A local energy with a node for an oscillator with a non-polynomial term on the half-line

(a) A particle on the half-line x > 0, with ψ(0) = 0, has H = −d²/dx² + V with V = x² − 16/(1 + x²) − 1/(1 + x²)² (ħ²/2m = 1). E₀ < E₁ < … are its levels. Bound the excited level E₁.
(b) As in (a), with V = 2x² − 16/(1 + x²) − 1/(1 + x²)².
(c) As in (a), with V = 9x² − 16/(1 + x²) − 1/(1 + x²)².

Bounds are rounded outwards (lower ones down, upper ones up). Gaps and percentages come from the rounded numbers as printed.

(a) Writing ψ = xf(x) makes f a radial function in 3 dimensions, with ∇²f = f″ + 2f′/x and weight x². Put y = 1/(1 + x²) ∈ (0, 1], so that y′ = −2xy², x² = 1/y − 1 and V = 1/y − 1 − 16y − y².

Let ξ = P exp(−∫W dx) have one node in x > 0. States that vanish at ξ's node form a subspace of codimension one, on which Barta's argument works on each side, so E₁ ≥ inf U with U = Hξ/ξ = V + div W − W² + (2WP′ − ∇²P)/P and div W = W′ + 2W/x. W is chosen to cancel the pole, and primes mean d/dx.

Take P = y − 5/8 and W = x(1 + 2y/5). Then
  2WP′ − ∇²P = −4y + 2y²/5 + 48y³/5 = (32y/5 + 48y²/5)(y − 5/8)
  V + div W − W² = 11/5 − 374y/25 − y²/25
  U = 11/5 − 214y/25 + 239y²/25
  U − 7/25 = 48/25 − 214y/25 + 239y²/25 = (239/25)(y − 107/239)² + 23/5975 ≥ 0
so E₁ ≥ 7/25 = 0.28.

Upper bound. The eigenvalues of H on any two-dimensional subspace, its Ritz values, lie above E₀ and E₁ in turn. Take φ = y² and the orthogonal χ = (y − 5/8)φ. Matrix elements are taken as (g, Hh) = ∫(g′h′ + Vgh). Averaging over the normalized φ², ⟨yⁿ⁺¹⟩/⟨yⁿ⟩ = (2n + 5)/(2(n + 4)), so ⟨1/y⟩ = 2, ⟨y⟩ = 5/8, ⟨y²⟩ = 7/16, ⟨y³⟩ = 21/64 and ⟨y⁴⟩ = 33/128. Then
  (φ, Hφ) = ⟨1/y − 1 − 17y²⟩ = 2 − 1 − 119/16 = −103/16
  (φ, Hχ) = ⟨−5/(8y) + 13/8 − y + 149y²/8 − 25y³⟩ = −5/4 + 13/8 − 5/8 + 1043/128 − 525/64 = −39/128
  (χ, Hχ) = ⟨25/(64y) − 105/64 + 9y/4 − 1129y²/64 + 205y³/4 − 37y⁴⟩ = 25/32 − 105/64 + 45/32 − 7903/1024 + 4305/256 − 1221/128 = 109/1024
  ‖χ‖² = ⟨25/64 − 5y/4 + y²⟩ = 25/64 − 25/32 + 7/16 = 3/64
The Ritz values solve (E + 103/16)(E − 109/48) = 507/256, so E₀ ≤ −25/12 − √((209/48)² + 507/256) < −6.65 and E₁ ≤ −25/12 + √((209/48)² + 507/256) < 2.50.

So 0.28 ≤ E₁ ≤ 2.50, a gap of 28% of the spacing E₁ − E₀ (7.79). Numerically (uncertified) E₁ ≈ 0.837. On the same scale the lower bound misses it by 7.2%, and the upper by 21%.

(b) Put y = 1/(1 + x²) ∈ (0, 1], so that y′ = −2xy², x² = 1/y − 1 and V = 2/y − 2 − 16y − y².

Take P = y − 16/25 and W = 104x/75. Then
  2WP′ − ∇²P = −416y/75 + 266y²/75 + 8y³ = (26y/3 + 8y²)(y − 16/25)
  V + div W − W² = 434/(5625y) + 22966/5625 − 16y − y²
  U = 434/(5625y) + 22966/5625 − 22y/3 + 7y²
  y(U − 9/4) = 434/5625 + 41239y/22500 − 22y²/3 + 7y³ = 7y(y − 11/20)² + (11/30)(y − 2/5)² + 104/5625 + 781y/90000 ≥ 0
so E₁ ≥ 9/4 = 2.25.

Upper bound. Take φ = y² and the orthogonal χ = (y − 5/8)φ. Averaging over the normalized φ², ⟨yⁿ⁺¹⟩/⟨yⁿ⟩ = (2n + 5)/(2(n + 4)), so ⟨1/y⟩ = 2, ⟨y⟩ = 5/8, ⟨y²⟩ = 7/16, ⟨y³⟩ = 21/64 and ⟨y⁴⟩ = 33/128. Then
  (φ, Hφ) = ⟨2/y − 2 − 17y²⟩ = 4 − 2 − 119/16 = −87/16
  (φ, Hχ) = ⟨−5/(4y) + 13/4 − 2y + 149y²/8 − 25y³⟩ = −5/2 + 13/4 − 5/4 + 1043/128 − 525/64 = −71/128
  (χ, Hχ) = ⟨25/(32y) − 105/32 + 9y/2 − 1193y²/64 + 205y³/4 − 37y⁴⟩ = 25/16 − 105/32 + 45/16 − 8351/1024 + 4305/256 − 1221/128 = 221/1024
  ‖χ‖² = ⟨25/64 − 5y/4 + y²⟩ = 25/64 − 25/32 + 7/16 = 3/64
The Ritz values solve (E + 87/16)(E − 221/48) = 5041/768, so E₀ ≤ −5/12 − √((241/48)² + 5041/768) < −6.05 and E₁ ≤ −5/12 + √((241/48)² + 5041/768) = √18301/24 − 5/12 < 5.23.

So 2.25 ≤ E₁ ≤ 5.23, a gap of 32% of the spacing E₁ − E₀ (9.21). Numerically (uncertified) E₁ ≈ 2.815. On the same scale the lower bound misses it by 6.1%, and the upper by 26%.

(c) Put y = 1/(1 + x²) ∈ (0, 1], so that y′ = −2xy², x² = 1/y − 1 and V = 9/y − 9 − 16y − y².

Take P = y − 11/15 and W = 319x/120. Then
  2WP′ − ∇²P = −319y/30 + 259y²/30 + 8y³ = (29y/2 + 8y²)(y − 11/15)
  V + div W − W² = 27839/(14400y) + 87001/14400 − 16y − y²
  U = 27839/(14400y) + 87001/14400 − 3y/2 + 7y²
  y(U − 54/5) = 27839/14400 − 68519y/14400 − 3y²/2 + 7y³ = (y − 11/20)²(31/5 + 7y) + (4159/72000 − 803y/14400) ≥ 0
so E₁ ≥ 54/5 = 10.8.

Upper bound. Take φ = y³ and the orthogonal χ = (y − 3/4)φ. Averaging over the normalized φ², ⟨yⁿ⁺¹⟩/⟨yⁿ⟩ = (2n + 9)/(2(n + 6)), so ⟨1/y⟩ = 10/7, ⟨y⟩ = 3/4, ⟨y²⟩ = 33/56, ⟨y³⟩ = 429/896 and ⟨y⁴⟩ = 715/1792. Then
  (φ, Hφ) = ⟨9/y − 9 + 20y − 37y²⟩ = 90/7 − 9 + 15 − 1221/56 = −165/56
  (φ, Hχ) = ⟨−27/(4y) + 63/4 − 24y + 239y²/4 − 49y³⟩ = −135/14 + 63/4 − 18 + 7887/224 − 3003/128 = −129/896
  (χ, Hχ) = ⟨81/(16y) − 297/16 + 135y/4 − 1245y²/16 + 243y³/2 − 65y⁴⟩ = 405/56 − 297/16 + 405/16 − 41085/896 + 104247/1792 − 46475/1792 = 47/128
  ‖χ‖² = ⟨9/16 − 3y/2 + y²⟩ = 9/16 − 9/8 + 33/56 = 3/112
The Ritz values solve (E + 165/56)(E − 329/24) = 5547/7168, so E₀ ≤ 113/21 − √((1399/168)² + 5547/7168) < −2.99 and E₁ ≤ 113/21 + √((1399/168)² + 5547/7168) < 13.76.

So 10.80 ≤ E₁ ≤ 13.76, a gap of 20% of the spacing E₁ − E₀ (15.0). Numerically (uncertified) E₁ ≈ 11.675. On the same scale the lower bound misses it by 5.8%, and the upper by 14%.